A particle in a convex octagon

The vertices are A(2, 0), B(6, 0), C(8, 2), D(9, 8), E(4, 9), F(1, 8), G(0, 6) and H(0, 1). Bound the lowest eigenvalue λ of the continuum −∇² with hard walls.

Bounds are rounded outwards (lower ones down, upper ones up), and mean energies are rounded up. Gaps and errors come from the printed bounds.

Each side has a linear function d that vanishes on it, and a point's distance from it is d/|∇d|.

side | function | length | value at (4, 4) | length/distance
AB | d₁ = y | 4 | 4 | 1
BC | d₂ = y + 6 − x | 2√2 | 6 | 2/3
CD | d₃ = y + 46 − 6x | √37 | 26 | 37/26
DE | d₄ = 49 − x − 5y | √26 | 25 | 26/25
EF | d₅ = x + 23 − 3y | √10 | 15 | 2/3
FG | d₆ = 2x + 6 − y | √5 | 10 | 1/2
GH | d₇ = x | 5 | 4 | 5/4
HA | d₈ = x + 2y − 2 | √5 | 10 | 1/2

The area is S = 67, the perimeter P = 30.645, and the last column adds up to Q = 7.0464. As 3d₃ + d₅ + 17d₇ = 161, the inradius is R ≤ 161/(3√37 + √10 + 17) ≤ 4.192. With j = 2.4048255… the first zero of J₀, the classical inequalities for convex regions give:

name | inequality | bound
Hersch | λ ≥ (π/2R)² | 0.1404
Makai | λ ≥ (πP/4S)² | 0.1290
Faber–Krahn | λ ≥ πj²/S | 0.2711
Pólya–Szegő | λ ≤ j²Q/2S | 0.3042
Pólya | λ ≤ (πP/2S)² | 0.5162

Next, |∇ψ|² = (∂yψ)² + (∂xψ)². The longest chords in these directions are 9×(0, 1) (between E and (4, 0)) and (26/3)×(1, 0) (between G and (26/3, 6)). On a chord t×v, the squared derivative along v costs at least π²/t², so λ ≥ π²(1/81 + 9/676) ≥ 0.2532.

Barta's bound is the infimum of −∇²φ/φ for a positive φ. With φ = d₁^0.9 d₂^0.1 d₃^0.9 d₄^0.6 d₅^0.4 d₆^0.3 d₇^0.7 d₈^0.1 that ratio is

0.09/d₁² + 0.18/d₂² + 3.33/d₃² + 6.24/d₄² + 2.4/d₅² + 1.05/d₆² + 0.21/d₇² + 0.45/d₈² − 0.18/(d₁d₂) − 1.62/(d₁d₃) + 5.4/(d₁d₄) + 2.16/(d₁d₅) + 0.54/(d₁d₆) − 0.36/(d₁d₈) − 1.26/(d₂d₃) + 0.48/(d₂d₄) + 0.32/(d₂d₅) + 0.18/(d₂d₆) + 0.14/(d₂d₇) − 0.02/(d₂d₈) − 1.08/(d₃d₄) + 6.48/(d₃d₅) + 7.02/(d₃d₆) + 7.56/(d₃d₇) + 0.72/(d₃d₈) − 6.72/(d₄d₅) − 1.08/(d₄d₆) + 0.84/(d₄d₇) + 1.32/(d₄d₈) − 1.2/(d₅d₆) − 0.56/(d₅d₇) + 0.4/(d₅d₈) − 0.84/(d₆d₇) − 0.14/(d₇d₈).

Exact Bernstein coefficients on 8 triangles show it to be at least 0.211. At (4.1, 4.2), where d = (4.2, 6.1, 25.6, 23.9, 14.5, 10, 4.1, 10.5), it is 0.2123. This bound is below Faber–Krahn's.

Crouzeix–Raviart elements prove λ₂ ≥ 0.666, so Temple's bound is mean − variance/(0.666 − mean). The trial states are d₁d₂d₃d₄d₅d₆d₇d₈ times a polynomial. The mean energy and variance below belong to the polynomial that is best for Temple, and Rayleigh's upper bound has its own.

degree | terms | mean | variance | Temple | Rayleigh | gap/Rayleigh | time
0 | 1 | 0.33954 | 0.06583 | 0.1378 | 0.33954 | 59% | 6 ms
1 | 3 | 0.33374 | 0.06484 | 0.1385 | 0.3199 | 57% | 7 ms
2 | 6 | 0.3198 | 0.058024 | 0.1521 | 0.2949 | 48% | 9 ms
4 | 15 | 0.3237 | 0.0490 | 0.1805 | 0.2857 | 37% | 10 ms
6 | 28 | 0.3172 | 0.0403 | 0.2016 | 0.2831 | 29% | 20 ms
8 | 45 | 0.3119 | 0.033854 | 0.2162 | 0.28224 | 23% | 40 ms

Lehmann–Goerisch with 1226 quintic finite-element functions gives 0.2815906 ≤ λ ≤ 0.2815910. Measured from the latter, Temple's error at degree 8 is about 100 times Rayleigh's. At G, with 153.4°, ψ grows as r^1.17, but these polynomials as r².